A Delsarte–Yudin test of orthogonal simplices with 3, 3, 3 and 4 vertices as a ground state of −ln r on S⁸

N = 13 classical particles lie on the unit sphere in ℝ⁹, and r is the chord between two. The energy E sums −ln r over all 78 pairs, and E₀ is its minimum. The candidate is the vertices of regular simplices of 3, 3, 3 and 4 points, centred at 0 in mutually orthogonal subspaces.

Bounds are rounded outwards (lower ones down, upper ones up). Unlike other decimals, differences from a bound (also as percentages) use its printed value.

The simplices contain 9 pairs with inner product −1/2 and 6 pairs with inner product −1/3, and the other 63 pairs are orthogonal.

With t = x·y = 1 − r²/2, a pair has f(t) = −½ ln(2 − 2t). The zonal polynomials of S⁸ are P₁ = t, P₂ = (9t² − 1)/8, P₃ = (11t³ − 3t)/8, P₄ = (143t⁴ − 66t² + 3)/80, P₅ = (39t⁵ − 26t³ + 3t)/16, … Decimals are calculated from unrounded values, and then rounded.
t | partners n (mean) | f | P₂ | P₃ | P₄ | P₅
−1/2 | 18/13 | −0.5493061 | 5/32 | 1/64 | −73/1280 | 17/512
−1/3 | 12/13 | −0.4904146 | 0 | 2/27 | −13/405 | −1/81
0 | 126/13 | −0.3465736 | −1/8 | 0 | 3/80 | 0
So E/N = ½ Σ n f = −2.286183. The candidate's structure factors S_k = 1 + Σ n P_k are S₁ = 0, S₂ = 1/208, S₃ = 4081/3744, S₄ = 281893/224640, S₅ = 7151/6912, so it's a 1-design. Any configuration's S_k are sums of squares, and for h = Σ c_k P_k,
2E/N = 13c₀ − h(1) + Σ n (f − h) + Σ_(k≥1) c_k S_k.
A bound needs h ≤ f and c₁, c₂, … ≥ 0.

Interpolating f at its own −1/2, −1/2, −1/3, −1/3, 0, 0 gives Newton coefficients −0.5493061, 0.3333333, 0.1200946, 0.0588643, 0.04092727, 0.03116988, and h = −0.3160588 + 0.5466638 P₁ + 0.2597059 P₂ + 0.1308306 P₃ + 0.05195921 P₄ + 0.01278764 P₅. It proves E₀/N ≥ −2.3974, and misses the candidate by (c₂S₂ + c₃S₃ + c₄S₄ + c₅S₅)/2 ≈ 0.111.

In an ideal 2-design, the 12 partners would have Σt = −1, Σt² = 4/9. Radau quadrature puts them at −1 and the root of 99t + 5, with weights 0.41, 11.59. The divided differences of f at −1, −5/99, −5/99 are
order 0: −0.6931472, −0.3712091, −0.3712091
order 1: 0.3390624, 0.4759615
order 2: 0.144181
Newton's products expand as
t + 1 = 1 + P₁
(t + 1)(t + 5/99) = 16/99 + (104/99) P₁ + (8/9) P₂
So h = −0.3307828 + 0.4905253 P₁ + 0.1281609 P₂. The slack f − h = (t + 1)(t + 5/99)² f⁽³⁾(ξ)/6 is nonnegative, like every derivative of f. Hence E₀/N ≥ (13c₀ − h(1))/2 ≈ (13 × (−0.3307828) − 0.2879034)/2, and
−2.29404 ≤ E₀/N ≤ −2.28618.

These bounds differ by 0.00786, which is 1.9% of the 0.406 saved over random positions. Of the slack, 59.2% comes from t = −1/2, 22.8% from t = −1/3, 14.1% from t = 0 and 3.9% from S₂. The best of 100 numerical descents has the candidate's energy, to 0.01% of the gap, so its optimality is left open here.

Lower degrees give −2.320 (degree 1, contacts at −0.083).